A Delsarte–Yudin test of the harmonic frame {0, 1, 3, 4} modulo 6 as a ground state of 1/r² on ℂP³

N = 6 pure states of a system with 4 levels act as classical particles. Unit vectors x and y have the distance r = √(1 − |⟨x,y⟩|²). The energy E sums 1/r² over all 15 pairs, and E₀ is its minimum. The candidate is the states with amplitudes ω^(ja)/√4, where ω = exp(2πi/6), a runs over 0, 1, 3, 4, and j = 0, …, 5.

Bounds are rounded outwards (lower ones down, upper ones up). Unlike other decimals, differences from a bound (also as percentages) use its printed value.

Among the a, the differences 1, 2, …, 3 modulo 6 occur 2, 2, 4 times. So |Σ ω^(ja)|² = 0, 4, 0 for j = 1, …, 3, and dividing by 16 gives the squared overlaps.

With t = |⟨x,y⟩|², a pair has f(t) = 1/(1 − t). The zonal polynomials of ℂP³ are P₁ = (4t − 1)/3, P₂ = (15t² − 10t + 1)/6, P₃ = (56t³ − 63t² + 18t − 1)/10, … Decimals are calculated from unrounded values, and then rounded.
t | partners n | f | P₁ | P₂ | P₃
0 | 3 | 1 | −1/3 | 1/6 | −1/10
1/4 | 2 | 4/3 | 0 | −3/32 | 7/160
So E/N = ½ Σ n f = 17/6. The candidate's structure factors S_k = 1 + Σ n P_k are S₁ = 0, S₂ = 21/16, S₃ = 63/80, so it's a 1-design. Any configuration's S_k are sums of squares, and for h = Σ c_k P_k,
2E/N = 6c₀ − h(1) + Σ n (f − h) + Σ_(k≥1) c_k S_k.
A bound needs h ≤ f and c₁, c₂, … ≥ 0.

Interpolating f at its own 0, 1/4, 1/4 gives Newton coefficients 1, 4/3, 16/9, and h = 7/5 + (14/9) P₁ + (32/45) P₂. It proves E₀/N ≥ 2.3666, and misses the candidate by (c₂S₂)/2 ≈ 0.467.

With S₁ = 0 the 5 partners have the mean t = 1/10, so Jensen's inequality suggests a tangent there. At t = 1/10, f = 10/9 and f′ = 100/81, so the tangent is h = 35/27 + (25/27) P₁. The slack f − h = (100/81)(t − 1/10)²/(1 − t) is nonnegative on [0, 1). Hence E₀/N ≥ (6c₀ − h(1))/2 = (6 × 35/27 − 20/9)/2, and
2.7777 ≤ E₀/N ≤ 2.8334.

These bounds differ by 0.0557, which is 6.1% of the 0.917 saved over random positions. Of the slack, 33.3% comes from t = 0 and 66.7% from t = 1/4. The candidate is not a ground state: numerical descent reaches a verified E/N ≤ 2.7843, which is below the candidate's E/N by 0.0490, or 88% of the gap. So 2.7777 ≤ E₀/N ≤ 2.7843.